# Anderson's bound from overlapping clusters, with boundary terms: 6 electrons in 5 orbitals of the molecule N=C[SiH3]

The molecule CH₅NSi (SMILES N=C[SiH3]). Bond lengths in Å: N–C 1.26; C–H5 1.09. We keep 6 electrons in 5 atom-centred combinations of RHF/def2-SVP orbitals, and freeze the other 26. They are 1 = sp(C→H5), 2 = s(H5), 3 = sp(N), 4 = p(N), 5 = p(C). Only the Coulomb integrals (pp|qq) and the larger exchange integrals (pq|pq) are kept, and the mean field of the others is included in h. Off-diagonal elements of h that are smaller than 40 millihartree are dropped.

H = Σ h_pq E_pq + ½ Σ (pq|rs) (E_pq E_rs − δ_qr E_ps), where E_pq = a†_p↑ a_q↑ + a†_p↓ a_q↓. It is defined by these rounded integrals, in units of 5 millihartree, with h_pq = h_qp and (pq|rs) = (qp|rs) = (rs|pq). Any others are zero.
h11 = −507, h22 = −394, h33 = −557, h44 = −528, h55 = −471, h12 = −81, h13 = −16, h45 = −34
(11|11) = 163, (11|22) = 100, (11|33) = 64, (11|44) = 68, (11|55) = 122, (22|22) = 159, (22|33) = 49, (22|44) = 50, (22|55) = 75, (33|33) = 151, (33|44) = 126, (33|55) = 64, (44|44) = 143, (44|55) = 72, (55|55) = 123
(15|15) = 12, (34|34) = 14

Proved bounds are rounded outwards, and the gaps between them come from the printed numbers. Means, estimates and other approximate numbers below are rounded one at a time, so a list of them can miss its exact total in the last digit, and one that shows as zero may just be small. The bounds and gains that are used to compare choices come from unrounded coefficients, so a proof with rounded ones can differ from them. Choices that are combined are tuned again together, so their gains do not simply add.

The aim is to bound the lowest energy E of 6 electrons from below. If H is a sum of terms H_c on small clusters, and each has the lowest level e_c, then every H_c − e_c is a sum of squares, and E ≥ Σ e_c. Let z1 = E_11 − 1 be the excess of electrons in orbital 1, S1 its spin, T12 = E_12 + E_21 a hop and P12 = (E_12² + E_21²)/2 a pair hop, and so on.

## A trial state

For an upper bound use a Gutzwiller state ψ. Start from the determinant with these molecular orbitals, given as unnormalized combinations of orbitals 1 to 5:
two electrons in each of (19, 20, 0, 0, 0), (1, −1, 20, 0, 0) and (0, 0, 0, 10, 9)
Expand it in occupations of the original orbitals, and multiply each term by g_p for every doubly occupied p, with g = (0.95, 0.7, 0.9, 0.65, 0.65).
Summing exactly over its determinants gives ⟨z⟩ ≈ (0.09, −0.08, 0.99, 0.06, −0.06) and E ≤ −1971.01.

## Making H short-ranged

Choose a few clusters so that every hop and exchange integral lies in one, preferring those whose couplings are strong and share an orbital: A = {1, 2, 3, 5} and B = {1, 3, 4, 5}. We allow at most three clusters of four orbitals, and stop sooner if an extra one would add little in that respect.
In terms of the z, H has the constant −1680, the linear terms −77.5 z1 − 40.5 z2 − 185.5 z3 − 147.5 z4 − 82.5 z5, and the repulsion ½ Σ J_pq z_p z_q, with J_pq = (pp|qq) − ½ (pq|pq) for p ≠ q and J_pp = (pp|pp). An exchange integral also contributes (pq|pq)(P_pq − 2 S_p·S_q). The repulsion reaches beyond the clusters, so split it into a part that fits inside them and a long-ranged part W(z) that is a sum of squares when the charges add up to zero. The more is kept inside, the less is lost with W. Tuned numerically for clusters that share each term equally, and rounded, the part inside is
1.8 z1² + 21 z2² + 54.1 z3² + 23.9 z4² + 4.5 z5² − 38 z1 z2 − 10.8 z1 z3 − 7.4 z1 z4 + 18 z1 z5 − 1.6 z2 z3 + 1.8 z2 z5 + 54.4 z3 z4 − 13.1 z3 z5 − 31.5 z4 z5
Exact elimination shows that the rest, W, is nonnegative for charges that add up to zero. So W(z − m) ≥ 0 for m = (0.1, −0.1, 1, 0.1, −0.1), which is near ⟨z⟩ and has the same sum as z. Dropping that square leaves W(z) − W(z − m), which has at most a constant and terms that are linear in z. Since Σ z = 1, we can also take a tuned chemical potential μ = −11.3 from every linear term and put it in the constant, which matters because the number of electrons in a cluster is not fixed. Then
H ≥ −1713.889 + 8.48 z1 + 21.18 z2 − 130.23 z3 − 69.89 z4 + 7.33 z5 + 1.8 z1² + 21 z2² + 54.1 z3² + 23.9 z4² + 4.5 z5² − 38 z1 z2 − 10.8 z1 z3 − 7.4 z1 z4 + 18 z1 z5 − 1.6 z2 z3 + 1.8 z2 z5 + 54.4 z3 z4 − 13.1 z3 z5 − 31.5 z4 z5 − 81 T12 − 16 T13 − 24 S1·S5 + 12 P15 − 28 S3·S4 + 14 P34 − 34 T45

## Equal shares

Divide each term about equally among the clusters that contain it:
HA = 4.2 z1 + 21.18 z2 − 65.1 z3 + 3.7 z5 + 0.9 z1² + 21 z2² + 27.1 z3² + 2.3 z5² − 38 z1 z2 − 81 T12 − 5.4 z1 z3 − 8 T13 + 9 z1 z5 − 12 S1·S5 + 6 P15 − 1.6 z2 z3 + 1.8 z2 z5 − 6.5 z3 z5
HB = 4.28 z1 − 65.13 z3 − 69.89 z4 + 3.63 z5 + 0.9 z1² + 27 z3² + 23.9 z4² + 2.2 z5² − 5.4 z1 z3 − 8 T13 − 7.4 z1 z4 + 9 z1 z5 − 12 S1·S5 + 6 P15 + 54.4 z3 z4 − 28 S3·S4 + 14 P34 − 6.6 z3 z5 − 31.5 z4 z5 − 34 T45

| cluster | lowest level, rounded down, with its three best numbers of electrons |
| --- | --- |
| A | −170.01 with 4 (singlet); −174.33 with 5 (doublet); −174.21 with 6 (singlet) |
| B | −87.1 with 4 (singlet); −87.03 with 5 (doublet); −87.01 with 6 (singlet) |

So E ≥ −1713.889 − 174.33 − 87.1 = −1975.319.

## Where the clusters disagree

The bound can be low because we dropped a square, or because the separate ground states of the clusters fail to fit together into one state of all the electrons. To fit, they must at least agree about the orbitals that they share. We compare seven types of operator on those orbitals: charges, squared charges, products of charges, hops, spin couplings, pair hops and hops times charges, by which we mean (z_p + z_q) T_pq. Here are the means in those ground states, for up to three operators of each type, on which they differ most.

| operator | in each cluster | in ψ |
| --- | --- | --- |
| z1 | 0.09 in A, −0.80 in B | 0.09 |
| z3 | 1.00 in A, 0.78 in B | 0.99 |
| z5 | 0.00 in A, −0.05 in B | −0.06 |
| z1² | 0.42 in A, 0.82 in B | 0.41 |
| z3² | 1.00 in A, 0.82 in B | 0.99 |
| z5² | 0.00 in A, 0.35 in B | 0.30 |
| z1 z3 | 0.08 in A, −0.79 in B | 0.08 |
| T13 | 0.13 in A, 1.09 in B | 0.19 |
| S1·S3 | 0.00 in A, −0.13 in B | 0.00 |
| P13 | 0.00 in A, 0.10 in B | 0.00 |
| (z1 + z3) T13 | 0.08 in A, 0.00 in B | 0.12 |
| z1 z5 | 0.00 in A, −0.04 in B | −0.01 |
| P15 | 0.00 in A, −0.05 in B | 0.00 |
| P35 | 0.00 in A, −0.08 in B | 0.00 |

Adding x times an operator to one cluster and taking it from another leaves the sum unchanged. To first order it raises the bound by x times the difference of the means, so it should be added where its mean is larger. But that holds only until another level of a cluster becomes its lowest, which can be almost at once, as tuning μ tends to leave two levels nearly tied. So the means are only a guide. Even operators that aren't in H can be moved.

Here is the bound when some types of operator may be moved in the best way, with μ and the split of the repulsion tuned again each time (computed, not proved). With exactly equal shares it is about −1975.16, and all the types together would give about −1971.75. To find which of them matter, add them one at a time, best first. Stop at four, or once all the rest would gain less than 1 millihartree or 8% of the remaining gap to the upper bound. Besides rounding, two things can make a proof fall short of these bounds: its tuning favours small coefficients, and leaves W a safety margin.

Alone: charges, −1971.99; squared charges, −1972.88; products of charges, −1973.34; hops, −1972.69; spin couplings, −1973.57; pair hops, −1974.46; hops times charges, −1974.34. Take the charges.

Adding next: squared charges, −1971.85; products of charges, −1971.95; hops, −1971.99; spin couplings, −1971.93; pair hops, −1971.93; hops times charges, −1971.99. Take the squared charges.

## A second bound

Tuned again for that choice, and rounded, the part inside is
19.1 z1² + 41.8 z2² + 63.3 z3² + 53.7 z4² + 7.3 z5² − 9.7 z1 z3 − 6.7 z1 z4 + 4.9 z1 z5 − 11.4 z2 z5 + 91 z3 z4 − 0.4 z3 z5
Exact elimination shows that the new W is also nonnegative for charges that add up to zero. With the same m, and μ = −5.1,
H ≥ −1696.131 + 0.14 z1 + 12.42 z2 − 157.17 z3 − 115.57 z4 − 14.17 z5 + 19.1 z1² + 41.8 z2² + 63.3 z3² + 53.7 z4² + 7.3 z5² − 9.7 z1 z3 − 6.7 z1 z4 + 4.9 z1 z5 − 11.4 z2 z5 + 91 z3 z4 − 0.4 z3 z5 − 81 T12 − 16 T13 − 24 S1·S5 + 12 P15 − 28 S3·S4 + 14 P34 − 34 T45

Letting the charges and squared charges move, and rounding, gives
HA = −4.4 z1 + 12.42 z2 − 31.2 z3 − z5 + 19.1 z1² + 41.8 z2² + 31.6 z3² + 0.3 z5² − 81 T12 − 4.8 z1 z3 − 8 T13 + 2.5 z1 z5 − 12 S1·S5 + 6 P15 − 11.4 z2 z5 − 0.2 z3 z5
HB = 4.54 z1 − 125.97 z3 − 115.57 z4 − 13.17 z5 + 31.7 z3² + 53.7 z4² + 7 z5² − 4.9 z1 z3 − 8 T13 − 6.7 z1 z4 + 2.4 z1 z5 − 12 S1·S5 + 6 P15 + 91 z3 z4 − 28 S3·S4 + 14 P34 − 0.2 z3 z5 − 34 T45

| cluster | lowest level, rounded down, with its three best numbers of electrons |
| --- | --- |
| A | −135.78 with 4 (singlet); −135.75 with 5 (doublet); −135.8 with 6 (singlet) |
| B | −140 with 4 (singlet); −140.12 with 5 (doublet); −140.17 with 6 (singlet) |

So E ≥ −1696.131 − 135.8 − 140.17 = −1972.101.

The lower bound is at most 1.10 below the upper bound. Evaluating each nonnegative part in ψ shows where that slack lies.

| part | slack |
| --- | --- |
| the dropped square W(z − m) | 0.05 |
| cluster A, above its lowest level | 0.30 |
| cluster B, above its lowest level | 0.74 |
| rounding of the total and of the rows above | 0.01 |

## Result

So, rounding outwards, −1972.11 ≤ E ≤ −1971.01 is proved for this Hamiltonian. The window is 1.10 wide (about 5.5 millihartree). Diagonalizing in floating point gives E ≈ −1971.75, which isn't part of the proof.

# The same method for 5 electrons in 6 orbitals of H₂B···H···C≡CH with H1 2.46 Å from B and 1.06 Å from C5

The reacting complex H₂B···H···C≡CH, with H1 2.46 Å from B and 1.06 Å from C5, in a straight line. Bond lengths in Å: B–H3 1.16. We keep 5 electrons in 6 atom-centred combinations of ROHF/6-31G* orbitals of the doublet, and freeze the other 16. They are 1 = s(H1), 2 = sp(C5→H1), 3 = sp(B→H3), 4 = s(H3), 5 = sp(B), 6 = p(B). Only the Coulomb integrals (pp|qq) and the larger exchange integrals (pq|pq) are kept, and the mean field of the others is included in h. Off-diagonal elements of h that are smaller than 40 millihartree are dropped.

H = Σ h_pq E_pq + ½ Σ (pq|rs) (E_pq E_rs − δ_qr E_ps), where E_pq = a†_p↑ a_q↑ + a†_p↓ a_q↓. It is defined by these rounded integrals, in units of 10 millihartree, with h_pq = h_qp and (pq|rs) = (qp|rs) = (rs|pq). Any others are zero.
h11 = −152, h22 = −157, h33 = −156, h44 = −148, h55 = −158, h66 = −146, h12 = −46, h15 = −11, h25 = 5, h34 = −40, h35 = −7
(11|11) = 86, (11|22) = 53, (11|33) = 21, (11|44) = 17, (11|55) = 29, (11|66) = 22, (22|22) = 85, (22|33) = 16, (22|44) = 13, (22|55) = 20, (22|66) = 16, (33|33) = 64, (33|44) = 47, (33|55) = 46, (33|66) = 49, (44|44) = 85, (44|55) = 31, (44|66) = 34, (55|55) = 53, (55|66) = 43, (66|66) = 48
(35|35) = 4, (36|36) = 6, (56|56) = 4

The aim is to bound the lowest energy E of 5 electrons from below.

## A trial state

For an upper bound use a Gutzwiller state ψ. Start from the determinant with these molecular orbitals, given as unnormalized combinations of orbitals 1 to 6:
two electrons in each of (37, 50, 0, 0, 3, 0) and (1, 0, 42, 50, 7, 0)
one up electron in (5, −6, −1, −6, 50, 0)
Expand it in occupations of the original orbitals, and multiply each term by g_p for every doubly occupied p, with g = (0.9, 0.75, 1, 0.7, 1, 1).
Summing exactly over its determinants gives ⟨z⟩ ≈ (−0.16, 0.18, −0.01, 0.00, 0.00, −1.00) and E ≤ −629.26.

## Making H short-ranged

Choose a few clusters so that every hop and exchange integral lies in one, preferring those whose couplings are strong and share an orbital: A = {1, 2, 5}, B = {3, 4, 5}, C = {3, 4, 6} and D = {3, 5, 6}. We allow at most four clusters of three orbitals, and stop sooner if an extra one would add little in that respect.
In terms of the z, H has the constant −467, the linear terms 33 z1 + 3.5 z2 + 50 z3 + 36.5 z4 + 33.5 z5 + 37 z6, and the repulsion ½ Σ J_pq z_p z_q, with J_pq = (pp|qq) − ½ (pq|pq) for p ≠ q and J_pp = (pp|pp). An exchange integral also contributes (pq|pq)(P_pq − 2 S_p·S_q). The repulsion reaches beyond the clusters, so split it into a part that fits inside them and a long-ranged part W(z) that is a sum of squares when the charges add up to zero. Tuned numerically for clusters that share each term equally, and rounded, the part inside is
23 z1² + 28.3 z2² + 0.5 z3² + 19 z4² + 4.8 z5² + 5.8 z6² + 19.5 z1 z2 + 0.3 z1 z5 − 2.3 z2 z5 − 7.2 z3 z4 − 5 z3 z5 − 1.1 z3 z6 − 10.1 z4 z5 − 5.1 z4 z6 + 1.4 z5 z6
Exact elimination shows that the rest, W, is nonnegative for charges that add up to zero. So W(z − m) ≥ 0 for m = (−0.2, 0.2, 0, 0, 0, −1), which is near ⟨z⟩ and has the same sum as z. Dropping that square leaves W(z) − W(z − m), which has at most a constant and terms that are linear in z. Since Σ z = −1, we can also take a tuned chemical potential μ = −9.8 from every linear term and put it in the constant, which matters because the number of electrons in a cluster is not fixed. Then
H ≥ −476.628 + 19.5 z1 − 3.72 z2 + 11.7 z3 + 6.4 z4 + 2.42 z5 + 9.2 z6 + 23 z1² + 28.3 z2² + 0.5 z3² + 19 z4² + 4.8 z5² + 5.8 z6² + 19.5 z1 z2 + 0.3 z1 z5 − 2.3 z2 z5 − 7.2 z3 z4 − 5 z3 z5 − 1.1 z3 z6 − 10.1 z4 z5 − 5.1 z4 z6 + 1.4 z5 z6 − 46 T12 − 11 T15 + 5 T25 − 40 T34 − 7 T35 − 8 S3·S5 + 4 P35 − 12 S3·S6 + 6 P36 − 8 S5·S6 + 4 P56

## Equal shares

Divide each term about equally among the clusters that contain it:
HA = 19.5 z1 − 3.72 z2 + 0.8 z5 + 23 z1² + 28.3 z2² + 1.6 z5² + 19.5 z1 z2 − 46 T12 + 0.3 z1 z5 − 11 T15 − 2.3 z2 z5 + 5 T25
HB = 3.9 z3 + 3.2 z4 + 0.8 z5 + 0.2 z3² + 9.5 z4² + 1.6 z5² − 3.6 z3 z4 − 20 T34 − 2.5 z3 z5 − 3.5 T35 − 4 S3·S5 + 2 P35 − 10.1 z4 z5
HC = 3.9 z3 + 3.2 z4 + 4.6 z6 + 0.2 z3² + 9.5 z4² + 2.9 z6² − 3.6 z3 z4 − 20 T34 − 0.6 z3 z6 − 6 S3·S6 + 3 P36 − 5.1 z4 z6
HD = 3.9 z3 + 0.82 z5 + 4.6 z6 + 0.1 z3² + 1.6 z5² + 2.9 z6² − 2.5 z3 z5 − 3.5 T35 − 4 S3·S5 + 2 P35 − 0.5 z3 z6 − 6 S3·S6 + 3 P36 + 1.4 z5 z6 − 8 S5·S6 + 4 P56

| cluster | lowest level, rounded down, with its three best numbers of electrons |
| --- | --- |
| A | −78.77 with 2 (singlet); −81.66 with 3 (doublet); −81.66 with 4 (singlet) |
| B | −34.37 with 2 (singlet); −34.38 with 3 (doublet); −32.75 with 4 (singlet) |
| C | −35.78 with 2 (singlet); −34.01 with 3 (doublet); −26.7 with 4 (singlet) |
| D | −6.32 with 0 (singlet); −7.53 with 1 (doublet); −7.59 with 2 (triplet) |

So E ≥ −476.628 − 81.66 − 34.38 − 35.78 − 7.59 = −636.038.

## Where the clusters disagree

The bound can be low because we dropped a square, or because the separate ground states of the clusters fail to fit together into one state of all the electrons. Here are the means in those ground states, for up to three operators of each type, on which they differ most.

| operator | in each cluster | in ψ |
| --- | --- | --- |
| z3 | −0.01 in B, 0.07 in C, −0.79 in D | −0.01 |
| z5 | −0.02 in A, 0.00 in B, −0.21 in D | 0.00 |
| z6 | −1.00 in C, 0.00 in D | −1.00 |
| z3² | 0.42 in B, 0.42 in C, 0.79 in D | 0.41 |
| z5² | 0.03 in A, 0.02 in B, 0.21 in D | 0.04 |
| z6² | 1.00 in C, 0.00 in D | 1.00 |
| T35 | 0.24 in B, 0.81 in D | 0.24 |
| (z3 + z5) T35 | 0.01 in B, −0.81 in D | 0.03 |
| z3 z6 | −0.07 in C, 0.00 in D | 0.01 |
| S3·S6 | 0.00 in C, 0.05 in D | 0.00 |
| P36 | −0.03 in C, 0.00 in D | 0.00 |

Here is the bound when some types of operator may be moved in the best way, with μ and the split of the repulsion tuned again each time (computed, not proved). With exactly equal shares it is about −635.87, and all the types together would give about −629.96.

Alone: charges, −632.32; squared charges, −633.76; products of charges, −634.82; hops, −635.07; spin couplings, −635.40; pair hops, −635.82; hops times charges, −634.85. Take the charges.

Adding next: squared charges, −630.92; products of charges, −631.31; hops, −631.02; spin couplings, −631.68; pair hops, −631.67; hops times charges, −632.31. Take the squared charges.

Adding next: products of charges, −630.82; hops, −630.70; spin couplings, −630.74; pair hops, −630.75; hops times charges, −630.86. Take the hops.

Adding next: products of charges, −630.68; spin couplings, −630.21; pair hops, −630.65; hops times charges, −630.61. Take the spin couplings.

## A second bound

Tuned again for that choice, and rounded, the part inside is
36.9 z1² + 42.8 z2² + 7.3 z3² + 19.7 z4² + 4.2 z5² + 5.2 z6² + 47.8 z1 z2 + 3.3 z1 z5 − 0.6 z3 z5 + 4.7 z3 z6 − 10.6 z4 z5 − 4 z4 z6 + 0.1 z5 z6
Exact elimination shows that the new W is also nonnegative for charges that add up to zero. With the same m, and μ = −12.8,
H ≥ −474.224 + 22.4 z1 − 0.86 z2 + 20.5 z3 + 10.5 z4 + 4.26 z5 + 11 z6 + 36.9 z1² + 42.8 z2² + 7.3 z3² + 19.7 z4² + 4.2 z5² + 5.2 z6² + 47.8 z1 z2 + 3.3 z1 z5 − 0.6 z3 z5 + 4.7 z3 z6 − 10.6 z4 z5 − 4 z4 z6 + 0.1 z5 z6 − 46 T12 − 11 T15 + 5 T25 − 40 T34 − 7 T35 − 8 S3·S5 + 4 P35 − 12 S3·S6 + 6 P36 − 8 S5·S6 + 4 P56

Letting the charges, squared charges, hops and spin couplings move, and rounding, gives
HA = 22.4 z1 − 0.86 z2 + 2 z5 + 36.9 z1² + 42.8 z2² + 47.8 z1 z2 − 46 T12 + 3.3 z1 z5 − 11 T15 + 5 T25
HB = 12.7 z3 + 11.9 z4 + 1.6 z5 + 2.1 z3² + 7.4 z4² + 2.8 z5² − 31.2 T34 + 15 S3·S4 − 0.3 z3 z5 − 6.8 T35 − 7.9 S3·S5 + 2 P35 − 10.6 z4 z5
HC = 5.2 z3 − 1.4 z4 + 1.7 z6 + 4.8 z3² + 12.3 z4² + 0.2 z6² − 8.8 T34 − 15 S3·S4 + 2.4 z3 z6 − 5.5 S3·S6 + 3 P36 − 4 z4 z6
HD = 2.6 z3 + 0.66 z5 + 9.3 z6 + 0.4 z3² + 1.4 z5² + 5 z6² − 0.3 z3 z5 − 0.2 T35 − 0.1 S3·S5 + 2 P35 + 2.3 z3 z6 − 6.5 S3·S6 + 3 P36 + 0.1 z5 z6 − 8 S5·S6 + 4 P56

| cluster | lowest level, rounded down, with its three best numbers of electrons |
| --- | --- |
| A | −81.32 with 2 (singlet); −81.32 with 3 (doublet); −81.33 with 4 (singlet) |
| B | −65.23 with 2 (singlet); −65.19 with 3 (doublet); −61.48 with 4 (singlet) |
| C | −5.26 with 1 (doublet); −5.26 with 2 (singlet); −5.27 with 3 (doublet) |
| D | −4.26 with 1 (doublet); −4.33 with 2 (triplet); −4.28 with 3 (doublet) |

So E ≥ −474.224 − 81.33 − 65.23 − 5.27 − 4.33 = −630.384.

The lower bound is at most 1.13 below the upper bound.

| part | slack |
| --- | --- |
| the dropped square W(z − m) | 0.54 |
| cluster A, above its lowest level | 0.06 |
| cluster B, above its lowest level | 0.18 |
| cluster C, above its lowest level | 0.12 |
| cluster D, above its lowest level | 0.21 |
| rounding of the total and of the rows above | 0.02 |

## Result

So, rounding outwards, −630.39 ≤ E ≤ −629.26 is proved for this Hamiltonian. The window is 1.13 wide (about 11 millihartree). Diagonalizing in floating point gives E ≈ −629.47, which isn't part of the proof.

# The same method for 7 electrons in 6 orbitals of the methylthiyl radical with its C–H3, C–H4 and C–H5 bonds stretched to 1.25 Å

The methylthiyl radical (CH₃S, SMILES C[S]), with its C–H3, C–H4 and C–H5 bonds stretched from 1.09 to 1.25 Å. Its heavy atoms lie along y. We keep 7 electrons in 6 atom-centred combinations of ROHF/cc-pVDZ orbitals of the doublet, and freeze the other 18. They are 1 = sp(C→H3), 2 = s(H3), 3 = sp(C→H5), 4 = s(H5), 5 = px(S), 6 = pz(S). Only the Coulomb integrals (pp|qq) and the larger exchange integrals (pq|pq) are kept, and the mean field of the others is included in h. Off-diagonal elements of h that are smaller than 30 millihartree are dropped.

H = Σ h_pq E_pq + ½ Σ (pq|rs) (E_pq E_rs − δ_qr E_ps), where E_pq = a†_p↑ a_q↑ + a†_p↓ a_q↓. It is defined by these rounded integrals, in units of 10 millihartree, with h_pq = h_qp and (pq|rs) = (qp|rs) = (rs|pq). Any others are zero.
h11 = −270, h22 = −208, h33 = −270, h44 = −208, h55 = −217, h66 = −217, h12 = −31, h13 = −7, h14 = −4, h15 = 4, h16 = 7, h23 = −4, h24 = −5, h34 = −31, h35 = −7
(11|11) = 77, (11|22) = 46, (11|33) = 62, (11|44) = 34, (11|55) = 25, (11|66) = 26, (22|22) = 77, (22|33) = 34, (22|44) = 24, (22|55) = 20, (22|66) = 20, (33|33) = 77, (33|44) = 46, (33|55) = 26, (33|66) = 25, (44|44) = 77, (44|55) = 20, (44|66) = 20, (55|55) = 47, (55|66) = 42, (66|66) = 47
(13|13) = 6, (56|56) = 3

The aim is to bound the lowest energy E of 7 electrons from below.

## A trial state

For an upper bound use a Gutzwiller state ψ. Start from the determinant with these molecular orbitals, given as unnormalized combinations of orbitals 1 to 6:
two electrons in each of (49, 50, 1, 0, −5, −12), (1, 1, 49, 50, 8, 5) and (7, 11, −10, −6, −37, 50)
one up electron in (3, 10, −3, −8, 50, 33)
Expand it in occupations of the original orbitals, and multiply each term by g_p for every doubly occupied p, with g = (0.9, 0.65, 0.9, 0.65, 0.85, 0.9).
Summing exactly over its determinants gives ⟨z⟩ ≈ (0.08, −0.09, 0.09, −0.10, 0.30, 0.73) and E ≤ −1063.01.

## Making H short-ranged

Choose a few clusters so that every hop and exchange integral lies in one, preferring those whose couplings are strong and share an orbital: A = {1, 2, 3, 4}, B = {1, 2, 5, 6} and C = {1, 3, 4, 5}. We allow at most three clusters of four orbitals, and stop sooner if an extra one would add little in that respect.
In terms of the z, H has the constant −924.5, the linear terms −41.5 z1 − 25.5 z2 − 41.5 z3 − 25.5 z4 − 62 z5 − 62 z6, and the repulsion ½ Σ J_pq z_p z_q, with J_pq = (pp|qq) − ½ (pq|pq) for p ≠ q and J_pp = (pp|pp). An exchange integral also contributes (pq|pq)(P_pq − 2 S_p·S_q). The repulsion reaches beyond the clusters, so split it into a part that fits inside them and a long-ranged part W(z) that is a sum of squares when the charges add up to zero. Tuned numerically for clusters that share each term equally, and rounded, the part inside is
9.8 z1² + 18.8 z2² + 23.2 z3² + 29.3 z4² + 2.7 z5² + 6.5 z6² − 2.3 z1 z2 + 17.5 z1 z3 − 0.7 z1 z4 − 13.7 z1 z5 − 1.8 z1 z6 + 1.2 z2 z3 − 2 z2 z4 − 10.4 z2 z5 + 0.4 z2 z6 + 21.7 z3 z4 − 7 z3 z5 − 7.6 z4 z5 + 3.7 z5 z6
Exact elimination shows that the rest, W, is nonnegative for charges that add up to zero. So W(z − m) ≥ 0 for m = (0.1, −0.1, 0.1, −0.1, 0.3, 0.7), which is near ⟨z⟩ and has the same sum as z. Dropping that square leaves W(z) − W(z − m), which has at most a constant and terms that are linear in z. Since Σ z = 1, we can also take a tuned chemical potential μ = −14.7 from every linear term and put it in the constant, which matters because the number of electrons in a cluster is not fixed. Then
H ≥ −958.468 + 5.86 z1 + 13.61 z2 + 2.1 z3 + 12.94 z4 − 7.69 z5 − 11.14 z6 + 9.8 z1² + 18.8 z2² + 23.2 z3² + 29.3 z4² + 2.7 z5² + 6.5 z6² − 2.3 z1 z2 + 17.5 z1 z3 − 0.7 z1 z4 − 13.7 z1 z5 − 1.8 z1 z6 + 1.2 z2 z3 − 2 z2 z4 − 10.4 z2 z5 + 0.4 z2 z6 + 21.7 z3 z4 − 7 z3 z5 − 7.6 z4 z5 + 3.7 z5 z6 − 31 T12 − 7 T13 − 12 S1·S3 + 6 P13 − 4 T14 + 4 T15 + 7 T16 − 4 T23 − 5 T24 − 31 T34 − 7 T35 − 6 S5·S6 + 3 P56

## Equal shares

Divide each term about equally among the clusters that contain it:
HA = 2 z1 + 6.8 z2 + 1.1 z3 + 6.5 z4 + 3.3 z1² + 9.4 z2² + 11.6 z3² + 14.7 z4² − 1.1 z1 z2 − 15.5 T12 + 8.8 z1 z3 − 3.5 T13 − 6 S1·S3 + 3 P13 − 0.3 z1 z4 − 2 T14 + 1.2 z2 z3 − 4 T23 − 2 z2 z4 − 5 T24 + 10.8 z3 z4 − 15.5 T34
HB = 2 z1 + 6.81 z2 − 3.8 z5 − 11.14 z6 + 3.3 z1² + 9.4 z2² + 1.4 z5² + 6.5 z6² − 1.2 z1 z2 − 15.5 T12 − 6.8 z1 z5 + 2 T15 − 1.8 z1 z6 + 7 T16 − 10.4 z2 z5 + 0.4 z2 z6 + 3.7 z5 z6 − 6 S5·S6 + 3 P56
HC = 1.86 z1 + z3 + 6.44 z4 − 3.89 z5 + 3.2 z1² + 11.6 z3² + 14.6 z4² + 1.3 z5² + 8.7 z1 z3 − 3.5 T13 − 6 S1·S3 + 3 P13 − 0.4 z1 z4 − 2 T14 − 6.9 z1 z5 + 2 T15 + 10.9 z3 z4 − 15.5 T34 − 7 z3 z5 − 7 T35 − 7.6 z4 z5

| cluster | lowest level, rounded down, with its three best numbers of electrons |
| --- | --- |
| A | −32.34 with 2 (singlet); −43.65 with 3 (doublet); −49.89 with 4 (singlet) |
| B | −31.2 with 4 (singlet); −31.83 with 5 (doublet); −31.71 with 6 (singlet) |
| C | −30.28 with 2 (singlet); −30.31 with 5 (doublet); −30.47 with 6 (singlet) |

So E ≥ −958.468 − 49.89 − 31.83 − 30.47 = −1070.658.

## Where the clusters disagree

The bound can be low because we dropped a square, or because the separate ground states of the clusters fail to fit together into one state of all the electrons. Here are the means in those ground states, for up to three operators of each type, on which they differ most.

| operator | in each cluster | in ψ |
| --- | --- | --- |
| z1 | 0.11 in A, 0.14 in B, 0.99 in C | 0.08 |
| z4 | −0.09 in A, 0.13 in C | −0.10 |
| z5 | 0.00 in B, 0.97 in C | 0.30 |
| z1² | 0.40 in A, 0.42 in B, 0.99 in C | 0.38 |
| z5² | 0.01 in B, 0.97 in C | 0.31 |
| T12 | 1.93 in A, 1.87 in B | 1.89 |
| S1·S2 | −0.45 in A, −0.42 in B | −0.45 |
| (z1 + z2) T12 | 0.01 in A, 0.06 in B | −0.01 |
| z1 z3 | −0.02 in A, −0.10 in C | 0.01 |
| T13 | −0.09 in A, 0.20 in C | 0.05 |
| (z1 + z3) T13 | 0.01 in A, 0.13 in C | 0.00 |
| z1 z4 | 0.01 in A, 0.13 in C | −0.01 |
| (z1 + z4) T14 | 0.01 in A, −0.08 in C | 0.00 |
| z1 z5 | 0.00 in B, 0.96 in C | 0.02 |
| T15 | −0.17 in B, −0.03 in C | −0.21 |

Here is the bound when some types of operator may be moved in the best way, with μ and the split of the repulsion tuned again each time (computed, not proved). With exactly equal shares it is about −1070.32, and all the types together would give about −1063.72.

Alone: charges, −1068.43; squared charges, −1069.54; products of charges, −1069.82; hops, −1067.24; spin couplings, −1069.10; pair hops, −1069.75; hops times charges, −1069.76. Take the hops.

Adding next: charges, −1065.66; squared charges, −1064.96; products of charges, −1066.94; spin couplings, −1066.78; pair hops, −1066.86; hops times charges, −1066.99. Take the squared charges.

Adding next: charges, −1064.39; products of charges, −1064.66; spin couplings, −1064.78; pair hops, −1064.94; hops times charges, −1064.78. Take the charges.

Adding next: products of charges, −1064.05; spin couplings, −1064.25; pair hops, −1064.36; hops times charges, −1064.24. Take the products of charges.

## A second bound

Tuned again for that choice, and rounded, the part inside is
11.3 z1² + 19.6 z2² + 19.7 z3² + 24.7 z4² + 5.4 z5² + 17.2 z6² + 13.1 z1 z3 − 6.9 z1 z4 − 20.2 z1 z5 − 7.4 z1 z6 − 3.6 z2 z3 − 8.6 z2 z4 − 16.9 z2 z5 − 5.1 z2 z6 + 13.5 z3 z4 − 10.8 z3 z5 − 11.8 z4 z5 + 16.2 z5 z6
Exact elimination shows that the new W is also nonnegative for charges that add up to zero. With the same m, and μ = −12.4,
H ≥ −948.051 + 9.18 z1 + 16.86 z2 + 0.78 z3 + 11.76 z4 − 20.4 z5 − 32.16 z6 + 11.3 z1² + 19.6 z2² + 19.7 z3² + 24.7 z4² + 5.4 z5² + 17.2 z6² + 13.1 z1 z3 − 6.9 z1 z4 − 20.2 z1 z5 − 7.4 z1 z6 − 3.6 z2 z3 − 8.6 z2 z4 − 16.9 z2 z5 − 5.1 z2 z6 + 13.5 z3 z4 − 10.8 z3 z5 − 11.8 z4 z5 + 16.2 z5 z6 − 31 T12 − 7 T13 − 12 S1·S3 + 6 P13 − 4 T14 + 4 T15 + 7 T16 − 4 T23 − 5 T24 − 31 T34 − 7 T35 − 6 S5·S6 + 3 P56

Letting the hops, squared charges, charges and products of charges move, and rounding, gives
HA = −2.5 z1 + 1.5 z2 − 5.9 z3 − 3 z4 − 1.7 z1² + 7.3 z2² − 2.8 z3² + 8.4 z4² − 5.2 z1 z2 − 11.2 T12 + 1.7 z1 z3 − 5.9 T13 − 6 S1·S3 + 3 P13 − 9.6 z1 z4 − 4.4 T14 − 3.6 z2 z3 − 4 T23 − 8.6 z2 z4 − 5 T24 − 1.1 z3 z4 − 7.8 T34
HB = 12.5 z1 + 15.36 z2 − 16.8 z5 − 32.16 z6 + 12.6 z1² + 12.3 z2² + 2.2 z5² + 17.2 z6² + 5.2 z1 z2 − 19.8 T12 − 20.2 z1 z5 + 4 T15 − 7.4 z1 z6 + 7 T16 − 16.9 z2 z5 − 5.1 z2 z6 + 16.2 z5 z6 − 6 S5·S6 + 3 P56
HC = −0.82 z1 + 6.68 z3 + 14.76 z4 − 3.6 z5 + 0.4 z1² + 22.5 z3² + 16.3 z4² + 3.2 z5² + 11.4 z1 z3 − 1.1 T13 − 6 S1·S3 + 3 P13 + 2.7 z1 z4 + 0.4 T14 + 14.6 z3 z4 − 23.2 T34 − 10.8 z3 z5 − 7 T35 − 11.8 z4 z5

| cluster | lowest level, rounded down, with its three best numbers of electrons |
| --- | --- |
| A | −30.98 with 2 (singlet); −30.95 with 3 (doublet); −30.95 with 4 (singlet) |
| B | −47.52 with 3 (doublet); −47.5 with 5 (doublet); −47.46 with 6 (singlet) |
| C | −37.71 with 4 (singlet); −37.74 with 5 (doublet); −37.76 with 6 (singlet) |

So E ≥ −948.051 − 30.98 − 47.52 − 37.76 = −1064.311.

The lower bound is at most 1.31 below the upper bound.

| part | slack |
| --- | --- |
| the dropped square W(z − m) | 0.10 |
| cluster A, above its lowest level | 0.56 |
| cluster B, above its lowest level | 0.20 |
| cluster C, above its lowest level | 0.44 |
| rounding of the total and of the rows above | 0.01 |

## Result

So, rounding outwards, −1064.32 ≤ E ≤ −1063.01 is proved for this Hamiltonian. The window is 1.31 wide (about 13 millihartree). Diagonalizing in floating point gives E ≈ −1063.46, which isn't part of the proof.